Bounds on the magnetization curve of the spin-1 Heisenberg antiferromagnet on a modulated square lattice, J = (1, 1/3, 2/3)

Spins 1 sit on an infinite square lattice with a periodic pattern of couplings. Its 2D cell has eight sites (A1 to A4, B, C1, C2, D), and B(−1,0) is B shifted by (−1,0) cells. Each cell's 16 bonds form three symmetry classes:
class 1, J₁ = 1: A1–B, A2–B, A3–B, A4–B(−1,0) (making four-arm stars)
class 2, J₂ = 1/3: A1–C1, A1–C2(0,1), A2–C1, A2–C2, A3–C1(1,0), A3–C2, A4–C1, A4–C2(−1,1) (making a connected net)
class 3, J₃ = 2/3: A1–D, A2–D(0,−1), A3–D(1,−1), A4–D (making four-arm stars)
H = Σ J Sᵢ·Sⱼ − h Σ Sᶻᵢ counts each bond once, with ħ = 1. Bound the ground-state energy per site e at every h ≥ 0, and the field h* at which all spins become polarized.

Decimal bounds and ranges are rounded outwards (lower ends down, upper ends up). Gaps and the trial energy's size come from the rounded bounds.

Let c₁, c₂, c₃ be the mean of ⟨S·S⟩ over each class, and m that of ⟨Sᶻ⟩, which by site letter is m = (1/2)m(A) + (1/8)m(B) + (1/4)m(C) + (1/8)m(D). Then e = (1/2)c₁ + (1/3)c₂ + (1/3)c₃ − hm. A piece with total spin T has Tᶻ ≤ T, so any rising line under its levels, plotted against T, is an operator inequality in Tᶻ. Averaged over the piece's symmetry copies, it holds for these means in any state. S₁, S₂, … are a piece's spins as listed, and a sum of spins shares its letter with its quantum number.

The bond A1–B has levels −2, −1, 1 at T = 0, 1, 2, so c₁ ≥ max[−2, m(A) + m(B) − 2, 2m(A) + 2m(B) − 3].
The bond A1–C1 likewise gives c₂ ≥ max[−2, m(A) + m(C) − 2, 2m(A) + 2m(C) − 3].
The bond A1–D likewise gives c₃ ≥ max[−2, m(A) + m(D) − 2, 2m(A) + 2m(D) − 3].
(a) On the four-arm star {B, A1, A2, A3, A4(1,0)}, K = S₂+S₃+S₄+S₅ and T = S₁+K give S₁·K = (1/2)T(T+1) − (1/2)K(K+1) − 1. Its lowest level for each T is −2, −3, −4, −5, −1, 4 at T = 0, 1, 2, 3, 4, 5, and Tᶻ averages to 4m(A) + m(B). So
  4c₁ ≥ max[−5, 16m(A) + 4m(B) − 17, 20m(A) + 5m(B) − 21].
(b) On the square {A1, A4, C1, D} (opposite corners first), K = S₁+S₂, L = S₃+S₄ and T = K+L give K·L = (1/2)T(T+1) − (1/2)L(L+1) − (1/2)K(K+1). Its lowest level for each T is −6, −5, −3, 0, 4 at T = 0, 1, 2, 3, 4, and Tᶻ averages to 2m(A) + m(C) + m(D). So
  2c₂ + 2c₃ ≥ max[−6, 2m(A) + m(C) + m(D) − 6, 4m(A) + 2m(C) + 2m(D) − 7, 6m(A) + 3m(C) + 3m(D) − 9, 8m(A) + 4m(C) + 4m(D) − 12].
(c) The four-arm star {D, A1, A4, A2(0,1), A3(−1,1)} has the levels of (a), and Tᶻ averages to 4m(A) + m(D). So
  4c₃ ≥ max[−5, 16m(A) + 4m(D) − 17, 20m(A) + 5m(D) − 21].
(d) The four-arm star {C1, A1, A2, A4, A3(−1,0)} has the levels of (a), and Tᶻ averages to 4m(A) + m(C). So
  4c₂ ≥ max[−5, 16m(A) + 4m(C) − 17, 20m(A) + 5m(C) − 21].

Minimizing e under these, with c₁ ≤ 1, c₂ ≤ 1, c₃ ≤ 1, |m(A)| ≤ 1, |m(B)| ≤ 1, |m(C)| ≤ 1 and |m(D)| ≤ 1, gives a broken line:
h | optimal c₁, c₂, c₃ | optimal m(A), m(B), m(C), m(D) | e ≥
0 to 4/3 | −5/4, −5/4, −5/4 | −1/4, 1, 1, 1/2 | −35/24 − (5/16)h
4/3 to 16/9 | −5/4, −1, −5/4 | 0, 3/4, 1, 1/4 | −11/8 − (3/8)h
16/9 to 16/7 | −5/4, −1/4, −5/4 | 3/8, 3/8, 1, 1/4 | −9/8 − (33/64)h
16/7 to 4 | −5/4, 1/2, −5/4 | 3/4, 0, 1, 0 | −7/8 − (5/8)h
4 to 16/3 | −1, 1/2, −1/2 | 3/4, 1/4, 1, 1/2 | −1/2 − (23/32)h
16/3 to 52/9 | −1, 1/2, 1/2 | 3/4, 1/4, 1, 1 | −1/6 − (25/32)h
52/9 to 19/3 | −1/4, 3/4, 3/4 | 7/8, 1/2, 1, 1 | 3/8 − (7/8)h
above 19/3 | 1, 1, 1 | 1, 1, 1, 1 | 7/6 − h
As e is concave in h, and its slope is at least −1, only the corners need proof, each by a positive combination of the inequalities. For example:
  h = 0: e = (1/2)c₁ + (1/3)c₃ + (1/3)c₂ ≥ −5/8 − 5/12 − 5/12 = −35/24
  h = 4: e = (1/2)(−m(C)) + (1/3)(c₁ − m(A) − m(B)) + (1/6)(c₁ − 4m(A) − m(B)) + (1/6)(2c₂ + 2c₃ − 6m(A) − 3m(C) − 3m(D)) ≥ −1/2 − 2/3 − 17/24 − 3/2 = −27/8
  h = 19/3: e = (11/12)(−m(C)) + (1/8)(−m(D)) + (2/9)(c₁ − 2m(A) − 2m(B)) + (1/3)(c₂ − 2m(A) − 2m(C)) + (1/3)(c₃ − 2m(A) − 2m(D)) + (5/72)(4c₁ − 20m(A) − 5m(B)) ≥ −11/12 − 1/8 − 2/3 − 1 − 1 − 35/24 = −31/6

Trial states give upper bounds. In the cone state the spins have azimuth 0° at A1, 0° at A2, 0° at A3, 0° at A4, 180° at B, 180° at C1, 180° at C2, 180° at D in every cell, and one polar angle θ. So e ≤ −(7/6) sin²θ + (7/6) cos²θ − h cos θ, which is least at cos θ = (3/14)h, up to 1.
State 1 has A1, A2, A3 and A4 down and the rest up: c₁ = −1, c₂ = −1, c₃ = −1 and m = 0, so e ≤ −7/6.
State 2 has all spins up: c₁ = 1, c₂ = 1, c₃ = 1 and m = 1, so e ≤ 7/6 − h.

The pieces are added one at a time below. Gaps are relative to 1.166, the size of the trial energy at h = 0. The last column is what the inequalities allow once e is at most the trial energy, before that is rounded.
h | e ≥ from bonds | with (a) | with (b) | with (c) | with (d) | e ≤ | gap | m over its saturated value
0 | −2.334 | −1.959 | −1.625 | −1.625 | −1.459 | −1.166 (state 1) | 25% | ≤ 0.50
1 | −2.334 | −2.053 | −1.844 | −1.771 | −1.771 | −1.273 (cone) | 43% | ≤ 0.71
2 | −2.500 | −2.313 | −2.230 | −2.157 | −2.157 | −1.595 (cone) | 48% | 0.06 to 0.82
3 | −2.875 | −2.761 | −2.750 | −2.750 | −2.750 | −2.130 (cone) | 53% | 0.22 to 0.92
4 | −3.500 | −3.417 | −3.375 | −3.375 | −3.375 | −2.880 (cone) | 42% | 0.37 to 0.98
5 | −4.250 | −4.105 | −4.094 | −4.094 | −4.094 | −3.833 (state 2) | 22% | 0.56 to 1.00
6 | −5.084 | −4.875 | −4.875 | −4.875 | −4.875 | −4.833 (state 2) | 3.6% | 0.75 to 1.00

Above h = 19/3 the lower bound equals the polarized state's energy, so h* ≤ 19/3. The cone is lower than that state up to h = 14/3. Small tilts εu, with u = −3, −3, −3, −3, 7, 1, 1, 3 on A1, A2, A3, A4, B, C1, C2, D, do better. As Σ(uᵢ − uⱼ)² is 400, 128 and 144 by class, they change a cell's energy by ε²/2 times hΣSᵢuᵢ² − ΣJSᵢSⱼ(uᵢ − uⱼ)² = 96h − 1616/3, which is negative for h < 101/18. So 5.611 ≤ h* ≤ 6.334.